Is there a gap in a qutrit chain with the moves 02 ↔ 21 ↔ 22 and 10 ↔ 20?

Each site of an infinite chain has the states |0⟩, |1⟩, |2⟩, and H = Σhᵢ, where hᵢ acts on 2 consecutive sites as P₁ + P₂ + 2P₃, with orthogonal projectors on
P₁: |02⟩ − |21⟩ + |22⟩
P₂: |10⟩ + 3|20⟩
P₃: |00⟩
Bound Δ, the infimum of the positive spectrum over all finite defects and domain walls between zero-energy states.

All bounds are rounded outwards (lower ones down, upper ones up). The percentage width comes from the printed bounds, as does the percentage after “at least”, which is rounded down.

Up to period 3, the repeating pattern on which no term acts is 1.

Upper bounds. H maps a finite defect in such patterns only to other shapes and positions of it, and any positive level among these is at least Δ (z is the Bloch phase per step, tried at ±1). A search of hundreds of defects for low levels gave these examples:
- …111 000 111… and …111 2000 111… form a closed class, which stays in place. On it 10H = [[41,3], [3,49]]. Here the lowest level is 4.
- …111 00 111… and …111 200 111… form a closed class, which stays in place. On it 10H = [[21,3], [3,29]]. Here the lowest level is 2.
- …111 0 111… and …111 20 111… form a closed class, which stays in place. On it 10H = [[1,3], [3,9]]. Here there is 1 zero mode, and the next level is 1.
- …111 202222 111… reaches more than 1000 shapes. Keeping 3, 10, 40, 200, 1000 of them, always adding the narrowest neighbour (widths up to 6, 6, 6, 6, 8), and minimizing ⟨H²⟩/⟨H⟩, which ignores zero modes, gives Δ ≤ 1.90, 0.138, 0.0656, 0.0395, 0.0315, the last at z = −1.

On 3 sites, h₁+h₂ splits the strings on which it acts into connected classes:
000: 4
001: 2
the 11 strings connected to 002: characteristic polynomial x⁴(x − 1)(405x⁶ − 2835x⁵ + 7515x⁴ − 9495x³ + 5853x² − 1569x + 124), eigenvalues 0 (×4), 0.130, 0.472, 0.951, 1, …
010 020 210 220: [[3,9,0,0], [9,37,−10,10], [0,−10,13,−1], [0,10,−1,37]]/30, characteristic polynomial x(x − 1)(30x² − 60x + 17), eigenvalues 0, (30 − √390)/30, 1, (30 + √390)/30
100 200: [[21,3], [3,29]]/10, eigenvalues 2, 3
101 201 (and 1 more with this spectrum): [[1,3], [3,9]]/10, eigenvalues 0, 1

Lower bounds. Let εₘ be the least nonzero level of m consecutive terms with open ends. Terms more than 1 apart commute, so their products are ≥ 0, and ‖h‖ ≤ 2. Squaring the block and adding its translates, as Knabe did, then gives Δ ≥ (mεₘ − 2)/(m − 1), which no length below makes positive. More flexibly, a semidefinite program makes Σᵢⱼhᵢhⱼ/(m − |i − j|) − γΣhᵢ/m + Y⊗1 − 1⊗Y ≥ 0 on the block, where Y acts on the excited states of m − 1 terms, within each class of strings that they connect. Over all translates Y cancels and only distant products are missing, so H² ≥ γH and Δ ≥ γ.
m | largest matrix | εₘ ≥ | in the class of | unknowns in Y | γ | seconds
2 | 11 | 0.1302 | 002 | 3 | fails (≈ −0.62) | 0.03
3 | 35 | 0.0604 | 0002 | 41 | fails (≈ −0.046) | 0.05
4 | 107 | 0.0429 | 00002 | 503 | fails (≈ −0.0012) | 0.4
5 | 323 | 0.0340 | 000002 | 5549 | 0.0108 | 44

What mattered at m = 5. Each version of that inequality is limited by a worst block state (uncertified), whose products at distance 0, 1, … add up to about the best γ, in units of its energy. With Y = 0 it has 6, 25, 32, 25, 12% of its energy on successive terms, whereas Y forces equal shares.
version | % of its energy in the leading parts of h | products by distance | γ
Y = 0 | P₁: 89, P₂: 7, P₃: 4 | 1.042, −1.356, 0.143, 0.004, 0.0003 | none
no products beyond distance 1 | P₁: 81, P₂: 17, P₃: 2 | 1.019, −1.244 | none
full | P₁: 86, P₂: 14, the rest: <1 | 1.0048, −1.1440, 0.1427, 0.0054, 0.0020 | 0.0108

So 0.0108 ≤ Δ ≤ 0.0315, a width of 66% of the upper bound. The level ε₅ exceeds Δ by at least 7.9%.